A one-dimensional mixture of three Bose gases and one Fermi gas with contact repulsion

Spinless particles fill an infinite line, with ħ = 1, total density 1 and pair potentials λc δ(x − x′). We bound the ground-state energy per particle, E, at λ = 0.02, 0.1, 0.5 and 2.

Species | Density | Mass | c with A | c with B | c with C | c with D
A (boson) | 0.2 | 1 | 4 | 3 | 2 | 4
B (boson) | 0.1 | 1 | 3 | 5 | 1 | 0
C (boson) | 0.5 | 1 | 2 | 1 | 2 | 2
D (fermion) | 0.2 | 1 | 4 | 0 | 2 | –

Bounds on E and e(γ) are rounded outwards (lower ones down, upper ones up). Gaps come from the printed numbers.

A Lieb–Liniger gas of density n, inverse mass μ and coupling g has the energy density μn³e(γ)/2, with γ = g/(μn). Here e rises from γ at weak coupling to π²/3, and is enclosed from its integral equation, at the unrounded γ. The lowest state of any symmetry is bosonic, so this is a lower bound for any set of species that share μ and g. Split H into such pieces, where the μ's of those that hold a species add to at most its 1/mass, and the g's of those that hold a pair to at most its λc. The pieces' energies add to a lower bound. Like fermions never meet, so their coupling counts as ∞.

λ | Piece | n | μ | g | γ | e(γ) ≥ | Energy
0.02 | ABC | 0.8 | 0.54 | 0.02 | 0.0463 | 0.04220 | 0.00583
0.02 | ACD | 0.9 | 0.065 | 0.02 | 0.342 | 0.2645 | 0.00627
0.02 | AB | 0.3 | 0.388 | 0.04 | 0.344 | 0.2657 | 0.00139
0.02 | B | 0.1 | 0.072 | 0.04 | 5.56 | 1.855 | 0.00007
0.02 | D | 0.2 | 0.935 | ∞ | ∞ | 3.289 | 0.01230
So E ≥ 0.0258. Unused coupling: AD 0.06, CD 0.02.
0.1 | ACD | 0.9 | 0.61 | 0.2 | 0.364 | 0.2795 | 0.06215
0.1 | AB | 0.3 | 0.22 | 0.042 | 0.636 | 0.4468 | 0.00133
0.1 | AD | 0.4 | 0.17 | 0.158 | 2.32 | 1.157 | 0.00629
0.1 | B | 0.1 | 0.78 | 0.458 | 5.87 | 1.900 | 0.00074
0.1 | D | 0.2 | 0.22 | ∞ | ∞ | 3.289 | 0.00289
So E ≥ 0.0734. Unused coupling: AB 0.258, AD 0.042, BC 0.1.
0.5 | ACD | 0.9 | 0.89 | 1 | 1.25 | 0.7551 | 0.2450
0.5 | AD | 0.4 | 0.11 | 1 | 22.7 | 2.783 | 0.0098
0.5 | B | 0.1 | 1 | 2.5 | 25.0 | 2.823 | 0.0014
So E ≥ 0.256. Unused coupling: AB 1.5, BC 0.5.
2 | ACD | 0.9 | 1 | 4 | 4.44 | 1.671 | 0.6091
2 | B | 0.1 | 1 | 10 | 100 | 3.162 | 0.0016
So E ≥ 0.610. Unused coupling: AA 4, AB 6, AD 4, BC 2.

From above, a group of species shares one Lieb–Liniger wavefunction, with μ averaged over its particles and g over its pairs. Groups that overlap are independent, and add the mean field λc n n′ for each two of their species. Separate domains divide the line; n is then the density inside one, and its energy is weighted by its share.

λ | Group | Domain (share) | n | μ | g | γ | e(γ) ≤ | Energy
0.02 | AC | 1 (1) | 0.7 | 1 | 53/1225 | 0.0618 | 0.05554 | 0.00953
0.02 | B | 1 (1) | 0.1 | 1 | 0.1 | 1.00 | 0.6393 | 0.00032
0.02 | D | 1 (1) | 0.2 | 1 | ∞ | ∞ | 3.290 | 0.01316
Mean field adds 0.00940, so E ≤ 0.0325.
0.1 | ABC | 1 (1) | 0.8 | 1 | 0.2078125 | 0.260 | 0.20794 | 0.05323
0.1 | D | 1 (1) | 0.2 | 1 | ∞ | ∞ | 3.2899 | 0.01316
Mean field adds 0.03600, so E ≤ 0.1024.
0.5 | A | 1 (0.24) | 5/6 | 1 | 2 | 2.40 | 1.182 | 0.0821
0.5 | B | 2 (0.76) | 5/38 | 1 | 2.5 | 19.0 | 2.700 | 0.0023
0.5 | C | 2 (0.76) | 25/38 | 1 | 1 | 1.52 | 0.8705 | 0.0942
0.5 | D | 2 (0.76) | 5/19 | 1 | ∞ | ∞ | 3.290 | 0.0228
Mean field adds 0.1645, so E ≤ 0.366.
2 | AC | 1 (0.71) | 70/71 | 1 | 212/49 | 4.39 | 1.661 | 0.5651
2 | B | 2 (0.29) | 10/29 | 1 | 10 | 29.0 | 2.882 | 0.0171
2 | D | 2 (0.29) | 20/29 | 1 | ∞ | ∞ | 3.290 | 0.1565
So E ≤ 0.739.

Method | λ = 0.02 | λ = 0.1 | λ = 0.5 | λ = 2
E ≥, pieces of one species (0.03 s per λ) | 0.0191 | 0.0371 | 0.089 | 0.160
E ≥, pieces of up to two species (0.08 s) | 0.0233 | 0.0569 | 0.177 | 0.370
E ≥, pieces of up to three species (0.1 s) | 0.0258 | 0.0734 | 0.256 | 0.610
E ≥, pieces of up to four species (0.1 s) | 0.0258 | 0.0734 | 0.256 | 0.610
E ≤, all independent | 0.0326 | 0.1042 | 0.425 | 1.501
E ≤, one group | 1.6450 | 1.6450 | 1.645 | 1.645
E ≤, all apart | 0.0776 | 0.1963 | 0.517 | 1.001
E ≤, best grouping | 0.0325 | 0.1024 | 0.366 | 0.739
best gap/upper bound | 21% | 28% | 30% | 17%